Proving the ground-state spin of a Möbius ladder with 4 rungs as the repulsion varies

The eight sites have one orbital each, and the 12 bonds are 1–2–…–8, 1–5, 1–8, 2–6, 3–7 and 4–8. The Hamiltonian is H = −t Σ hᵢⱼ + U Σ nᵢ↑nᵢ↓, where hᵢⱼ = Σσ (c†ᵢσ cⱼσ + h.c.) hops along a bond. Here t = −1, so energies are in units of |t|.

E(S) is the finite model's lowest energy with eight electrons and total spin S. Which spin is lowest at each point of 1.5 ≤ U ≤ 4?

Lower bounds are rounded down, intervals where the spin is proved are rounded inwards, and those that contain a crossing outwards. Percentages come from the printed intervals.

The one-electron levels are −2.414 (twice), −1, 0.414 (twice), 1 (twice) and 3, so eight free electrons leave an open shell, with two in the two orbitals at 0.414. Values on a grid prove nothing in between, but each E is a minimum of functions linear in U, and so is concave. It therefore lies above the chord through any two lower bounds, between their points, and below the straight line ⟨H(U)⟩ of any one trial state, whose slope is that state's number of doubly occupied sites. The lower bounds below come from verified Cholesky factorizations (the numbers of multiplets are 1764 for S = 0 and 2352 for S = 1; 22 s in all), and the lines from the lowest state at each point, rounded upwards.

U | E(0) ≥ | line above E(0) | E(1) ≥ | line above E(1) | other spins ≥
1.5 | −8.1251 | −10.53 + 1.6034U | −8.2344 | −10.5953 + 1.574U | −6.7550
2.5 | −6.7183 | −9.6472 + 1.1717U | −6.7821 | −10.0855 + 1.3215U | −5.6029
2.9 | −6.2748 | −9.3142 + 1.0482U | −6.2764 | −9.7743 + 1.2063U | −5.1997
3 | −6.1714 | −9.23 + 1.0196U | −6.1572 | −9.6875 + 1.1768U | −5.1042
4 | −5.2783 | −8.3985 + 0.7801U | −5.1246 | −8.7056 + 0.8953U | −4.2604

The lines above E(0) from U = 3 and 4 meet at U ≈ 3.47182, at a height of −5.6901. The nearest rival chord, under E(1), is at −5.6700 there and clears both ends too, so S = 0 on that whole interval. Between U = 2.9 and 3, the chord under E(0) minus the line −9.7743 + 1.2063U above E(1) goes from 0.00123 to −0.0160, which gives S = 1 from 2.9 up to 2.907. Between U = 3 and 2.9, the chord under E(1) minus the line −9.23 + 1.0196U above E(0) goes from 0.0140 to −0.00324, which gives S = 0 from 3 down to 2.919. The points were chosen one at a time, each near the middle of a long stretch that was still open. Using every interval's chords and the lines from its two ends, they decide this much:

point added | proved | share of the range left open
1.5 and 4 | S = 1 on (1.5, 1.75); S = 0 on (3.67, 4) | 77%
3 | S = 1 on (1.5, 1.9); S = 0 on (2.97, 4) | 43%
2.5 | S = 1 on (1.5, 2.82); S = 0 on (2.94, 4) | 4.8%
2.9 | S = 1 on (1.5, 2.907); S = 0 on (2.914, 4) | 0.28%

The triplet and the singlet cross somewhere in 2.907 ≤ U ≤ 2.914. At U = 2.9 their lines' slopes are 1.2063 and 1.0482, so raising U favours the singlet.